How much do the electrons of Th⁷²⁺ repel?

Th⁷²⁺ (argon-like thorium) has 18 electrons and a fixed nucleus, with H = Σᵢ(−½∇ᵢ² − 90/rᵢ) + W (continuum, nonrelativistic, atomic units), where W sums 1/rᵢⱼ over 153 pairs. Bound ⟨W⟩ and ⟨Σ1/rᵢ⟩ in an exact ground state, of energy E.

Bounds are rounded outwards (lower ones down, upper ones up). The gap and percentages come from the printed numbers.

The Hartree–Fock determinant [Ne] 3s² 3p⁶ ¹S gives E ≤ −18237. So for any number t, a lower bound L on H + tW gives, in the ground state, t⟨W⟩ ≥ L − E ≥ L + 18237. Smearing the 18 electrons to Gaussians of width s lowers their repulsion, and their difference from a screening charge (charges q shaped like exp(−r²/a²)) has a positive Coulomb energy. Dropping that square gives Onsager's inequality W ≥ Σᵢu(rᵢ) − D, with u(r) = maxₛ[Σq erf(r/√(a² + s²))/r − 1/(√(2π)s)] and D = ΣΣqq′/√(π(a² + a′²)). That leaves independent electrons, whose lowest levels we add up. At t = 0, (q, a) = (1.9, 0.017), (6.5, 0.048), (9.5, 0.14) gives D ≤ 1581.93 (the unrounded sum of self-energies near 84.7, 351, 257 and cross terms near 274, 144, 471). At a few radii, with one term for each Gaussian and the smeared electron's self-energy last, adding the terms as rounded:

r | best s | u(r) | screened charge 90 − ru
0.01 | 0.012 | 96 + 146 + 76 − 33 = 285 | 87.2
0.02 | 0.014 | 76 + 139 + 76 − 28 = 263 | 84.7
0.05 | 0.024 | 37.4 + 105.6 + 72.5 − 16.6 = 198.9 | 80.1
0.1 | 0.044 | 18.9 + 63.1 + 63.2 − 9.1 = 136.1 | 76.4
0.2 | 0.084 | 9.5 + 32.4 + 43.5 − 4.7 = 80.7 | 73.9

Lower bounds on the filled levels of −½∇² − 90/r + u are 1s² −3780.78, 2s² −834.63, 2p⁶ −818.59, 3s² −341.30, 3p⁶ −334.75, so E ≥ −16833.46 − 1581.93 ≥ −18416. That gap, 179 or 0.98% of the upper bound's size, gets divided by t, so t can't be small, while a large t distorts the atom.

The ground state's kinetic energy is |E| (virial theorem), so rescaling it gives the sharper 2|E| − t⟨W⟩ ≤ 2√(|E||L|). As |E| − √(|E||L|) grows with |E| here, 18237 may stand for |E|. The table shows both versions.

t | L | ⟨W⟩, plain | ⟨W⟩, rescaled
−1 | −19800 | ≤ 1563 | ≤ 1531
−0.95 | −19729 | ≤ 1571 | ≤ 1540
−0.7 | −19376 | ≤ 1628 | ≤ 1603
−0.5 | −19097 | ≤ 1720 | ≤ 1701
−0.2 | −18686 | ≤ 2245 | ≤ 2232
0.5 | −17758 | ≥ 958 | ≥ 964
1 | −17123 | ≥ 1114 | ≥ 1131
1.5 | −16512 | ≥ 1150 | ≥ 1178
2 | −15925 | ≥ 1156 | ≥ 1195
3 | −14827 | ≥ 1136 | ≥ 1195
5 | −12990 | ≥ 1049 | ≥ 1138

At t = −1, the repulsion is gone, and L = −90²(2/2 + 8/8 + 8/18). Hence ⟨W⟩ ≤ 2(18237 − √(18237 × 19800))/(−1) ≤ 1531.

At t = 2, with u and D multiplied by 3, (q, a) = (2, 0.018), (6.5, 0.054), (9.3, 0.17) gives 3D ≤ 4099.94 (the unrounded sum of self-energies near 266, 936, 609 and cross terms near 773, 368, 1147) and, per electron, the lower bounds 1s² −3320.86, 2s² −529.33, 2p⁶ −488.98, 3s² −159.22, 3p⁶ −145.34, so H + tW ≥ −11824.74 − 4099.94 ≥ −15925. Hence ⟨W⟩ ≥ 2(18237 − √(18237 × 15925))/2 ≥ 1195.

So 1195 ≤ ⟨W⟩ ≤ 1531, around the determinant's 1506. The width is 22% of that value and 1.9 times the energy gap, and rescaling removed 17% of the plain interval. The virial theorem also gives 90⟨Σ1/rᵢ⟩ = ⟨W⟩ + 2|E|, so ⟨Σ1/rᵢ⟩ is between (1195 + 36474)/90 ≥ 418.5 and (1531 + 36832)/90 ≤ 426.3. The determinant has 2 × 89.45 + 2 × 21.43 + 6 × 21.41 + 2 × 9.02 + 6 × 8.96 ≈ 422.0, subshell by subshell. The ratio of repulsion to nuclear attraction, ⟨W⟩/(⟨W⟩ + 2|E|), lies between 0.031 and 0.041.